Consistent marginals for the spin-½ Heisenberg period-three chain

Each cell n ∈ ℤ has spins aₙ, bₙ and cₙ of length ½ (ħ = 1), and

H = Σₙ [aₙ·bₙ + 1.5 bₙ·cₙ + 2 cₙ·aₙ₊₁].

Bound the ground-state energy per cell, e, by requiring a cluster's density matrix to look translation invariant.

Gaps and percentages come from the printed, rounded numbers.

On the consecutive sites b₁, c₁, a₂, b₂, c₂, a₃, b₃, c₃ (written b₁…c₃), sharing each term equally among its copies gives

K = (1/2) (a₂·b₂ + a₃·b₃ + b₁·c₁ + b₂·c₂ + b₃·c₃) + c₁·a₂ + c₂·a₃,

whose translates add up to H. The lowest sectors of K begin at −2.2103 for total spin 0 (14 multiplets), −2.042 for 1 (28) and −1.507 for 2 (20). So e ≥ −2.211 (bounds are verified and rounded outwards). Averaged over translations, the true state has the same reduced density matrix (marginal) on b₁…c₂ and b₂…c₃, and minimizing ⟨K⟩ under that condition raises the bound to −2.082. To see what matters, each row below requires one more operator to have the same mean on all its copies in the cluster. Each was picked for its gain and simplicity, from up to 13 tried at that step. Any last rows that gained almost nothing are left out.

operator | copies' means in the previous optimal density matrix | e ≥ | part of the full gain so far
bₙ·cₙ | −0.48, −0.21, −0.71 | −2.099 | 87%
aₙ·bₙ | −0.34, −0.44 | −2.085 | 98%

The multipliers of these conditions add terms that cancel between translates. Rounded, they give the certificate

K′ = 0.75 a₂·b₂ + 0.25 a₃·b₃ + 0.5 b₁·c₁ + b₂·c₂ + c₁·a₂ + c₂·a₃.

The cluster also holds c₃, which this operator leaves free but the sectors count. The lowest sectors of K′ begin at −2.087 for total spin 0, −2.087 for 1 and −1.808 for 2. So e ≥ −2.087. The last row's −2.085 uses the multipliers before rounding, and the full −2.082 uses all the conditions, in separate certificates.

Matrix-product states of bond dimension χ give e ≤ −1.983 (χ = 2), −2.035 (χ = 4), −2.041 (χ = 8) and −2.042 (χ = 16 to 32). The best product state found has −1.125, so the correlation energy is about 0.917. The table's three lower bounds impose no condition, equal means for the terms of H, and equal marginals. The gap from the third to −2.042 is given relative to the correlation energy.

best cluster tried of each length | states | no condition | terms of H | marginals | gap | time
b₁…b₂ | 16 | −2.271 | −2.271 | −2.271 | 25% | 0.02 s
a₁…b₂ | 32 | −2.152 | −2.135 | −2.135 | 10% | 0.05 s
a₁…c₂ | 64 | −2.507 | −2.135 | −2.135 | 10% | 0.07 s
b₁…b₃ | 128 | −2.103 | −2.085 | −2.085 | 4.7% | 0.05 s
b₁…c₃ | 256 | −2.211 | −2.085 | −2.082 | 4.4% | 0.09 s
b₁…a₄ | 512 | −2.115 | −2.070 | −2.069 | 2.9% | 0.1 s
a₁…a₄ | 1024 | −2.163 | −2.070 | −2.069 | 2.9% | 0.5 s
a₁…b₄ | 2048 | −2.112 | −2.065 | −2.065 | 2.5% | 2 s
a₁…c₄ | 4096 | −2.225 | −2.065 | −2.065 | 2.5% | 9 s

Hence −2.065 ≤ e ≤ −2.042. The lower bound comes from the marginals on a₁…b₄, by a separate certificate that is not printed. On a₁…c₄, operators outside H add nothing to the digits of −2.065.

uncertified mean | optimum on 8 spins | on 12 | trial state
aₙ·bₙ | −0.378 | −0.359 | −0.343
bₙ·cₙ | −0.439 | −0.422 | −0.416
cₙ·aₙ₊₁ | −0.523 | −0.536 | −0.538

The optimum has entropy 0.72 bits on b₁…c₃ but 1.59 on b₁…c₂, a drop that no translation-invariant state can have. On a₁…c₄ the drop is 1.9 bits.

With coefficient g on O = cₙ·aₙ₊₁, equal marginals within a₁…a₄ and freshly optimized trial states with χ ≤ 16 give:

g | e ≥ | e ≤ | product state | gap | ⟨O⟩ at the optimum | in the trial state
0.5 | −1.415 | −1.402 | −0.750 | 2.0% | −0.316 | −0.290
1 | −1.598 | −1.573 | −0.875 | 3.6% | −0.407 | −0.390
2 | −2.069 | −2.042 | −1.125 | 2.9% | −0.533 | −0.538
3 | −2.649 | −2.629 | −1.375 | 1.6% | −0.621 | −0.627
4 | −3.298 | −3.282 | −1.625 | 0.97% | −0.671 | −0.675